The N1–N3 spin correlation in 1,3,2-diazaborole from density matrices under an energy cap

1,3,2-Diazaborole, C₂H₅BN₂, is the planar ring NH–BH–NH–CH–CH, numbered 1 to 5 in that order. The ring atoms lie on a circle in the yz plane, with z pointing from its centre to B2 and numbers increasing from +z towards +y, and outside bonds are radial. Its bonds, and their symmetric copies, are N1–B2 = 1.43, N3–C4 = 1.39, C4–C5 = 1.37, N–H = 1.01, B–H = 1.19 and C–H = 1.09 Å. Ĥ is the Coulomb Hamiltonian of 6 π electrons (30 more are frozen) in 5 orbitals: π₁² π₂² π₃² of Hartree–Fock (RHF) in cc-pVDZ, and the 2 virtual π combinations closest to the STO-3G space. Its rounded integrals define a finite-basis problem, not the continuum one. Energies are in mEh, with totals counted from E(RHF) = −212.302 Eh. The Fock levels are π₁ −546 (27% each on N1 and N3), π₂ −410 (44% each on N1 and N3), π₃ −278 (32% each on C4 and C5), π₄ 328 (44% each on C4 and C5) and π₅ 345 (74% on B2). Percentages are uncertified weights of orbitals on atoms and, below, of vectors in excitations i → a of the RHF determinant (only the largest are listed).

ψ is the lowest of 28 ¹A₁ states (in C₂v), and A is the N1–N3 spin correlation, the scalar product of the π spins on the two atoms. Operators are projected on these states. Atomic orbitals are the valence STO-3G functions, projected on the active orbitals and Löwdin-orthogonalized. Enclose ⟨A⟩ in ψ by semidefinite programs over the 106 elements of the one- and two-electron density matrices, given the electron number N, the spin S and an upper bound U on the energy. Bounds are rounded outwards. Widths are taken from the printed bounds; other table entries, intermediate steps and diagnostics use unrounded values.

On the ¹A₁ states, verified factorizations give A₋ = −0.75 ≤ A ≤ A₊ = 0.25. Every state has ⟨O†O⟩ ≥ 0 for O ~ aa (D), a†a† (Q) and a†a (G), and ⟨O†O + OO†⟩ ≥ 0 for aaa (T1) and a†aa (T2). For O ~ a†a that keep its spin and spatial symmetry, the eigenstate ψ also obeys 4 Brillouin equations ⟨[Ĥ, O]⟩ = 0 (B) and, being the lowest, stability, ⟨[O†, [Ĥ, O]]⟩ ≥ 0 (St). So ⟨A⟩ lies between the extremes of A over all density matrices that pass these tests and have ⟨Ĥ⟩ ≤ U; no gap is needed. With U = −35.48, from full CI, verified dual solutions give these intervals, whose widths are in units of 0.00773, the distance from RHF's −0.00603 to the uncertified true 0.00170:
conditions | largest block | seconds | energy ≥ | ⟨A⟩ | width
D and occupations ≤ 2 | 9 | 0.036 | −1225 | [−2.26, 1.39] | 470
DQ | 9 | 0.043 | −64 | [−0.13, 0.11] | 31
DQG | 13 | 0.071 | −37.6 | [−0.017, 0.016] | 4.3
DQG + B | 13 | 0.069 | −37.6 | [−0.015, 0.015] | 3.9
DQG + T1 + T2 | 63 | 0.46 | −35.493 | [0.0005, 0.0029] | 0.31
DQG + T1 + T2 + B | 63 | 0.46 | −35.493 | [0.0006, 0.0028] | 0.28

B removes 9.1% of the DQG width. It cannot raise the energy bound, since the relaxed set is closed under orbital rotations. T1 and T2 take the distance from that bound to U from 2.12 to 0.013, for which a square-root law predicts a width of 0.033×√(0.013/2.12) ≈ 0.0026; it is 0.0024. Keeping occupations between 0 and 2, DQG + B gives [−0.018, 0.017] without D, [−0.049, 0.035] without Q and [−0.12, 0.10] without G.

On states of this N and S, with the squares O†O sorted by O's spin, the DQG certificates read, with rounded multipliers, A + 0.017 ⪰ 0.00424(U − Ĥ) + squares, whose mean in ψ includes 35% from singlet G, 35% from triplet G and 12% from singlet Q; and 0.016 − A ⪰ 0.00374(U − Ĥ) + squares, whose mean in ψ includes 51% from singlet G, 27% from triplet G and 15% from singlet Q. DQG's extreme one-electron density matrices (uncertified) differ most in:
element | at the minimum | in ψ | at the maximum
π₂–π₄ | −0.015 | 0.005 | 0.039
π₃–π₅ | 0.044 | 0.019 | 0.016
π₁–π₅ | 0.050 | 0.030 | 0.026
π₁–π₃ | 0.014 | 0.013 | 0.008
The minimum has |⟨[Ĥ, O]⟩| = 26 for the rotation of π₁ into π₅, and a violated doublet T2 condition, led by a†(π₃) a(π₂) a(π₅). The maximum has |⟨[Ĥ, O]⟩| = 28 for the rotation of π₂ into π₄, and a violated doublet T2 condition, led by a†(π₂) a(π₂) a(π₄).

Looser caps give these intervals, beside the extremes over genuine states under the same cap:
cap U | all ¹A₁ states (uncertified) | DQG | DQG + B | DQG + B + St
none | – | [A₋, A₊] | [A₋, A₊] | [−0.75, 0.25]
0 (RHF) | [−0.08, 0.06] | [−0.10, 0.07] | [−0.09, 0.06] | [−0.09, 0.06]
−34.9 (CISD) | [−0.007, 0.009] | [−0.019, 0.018] | [−0.018, 0.017] | [−0.018, 0.017]
−35.48 (full CI) | [0.0008, 0.0026] | [−0.017, 0.016] | [−0.015, 0.015] | [−0.015, 0.015]

The RHF value, −0.00603, is first excluded by DQG + T1 + T2, and DQG + T1 + T2 + B proves that correlation in this space raises ⟨A⟩ by 0.0066 to 0.0089. ⟨A⟩ is positive, as DQG + T1 + T2 is the first to prove; RHF has it wrong.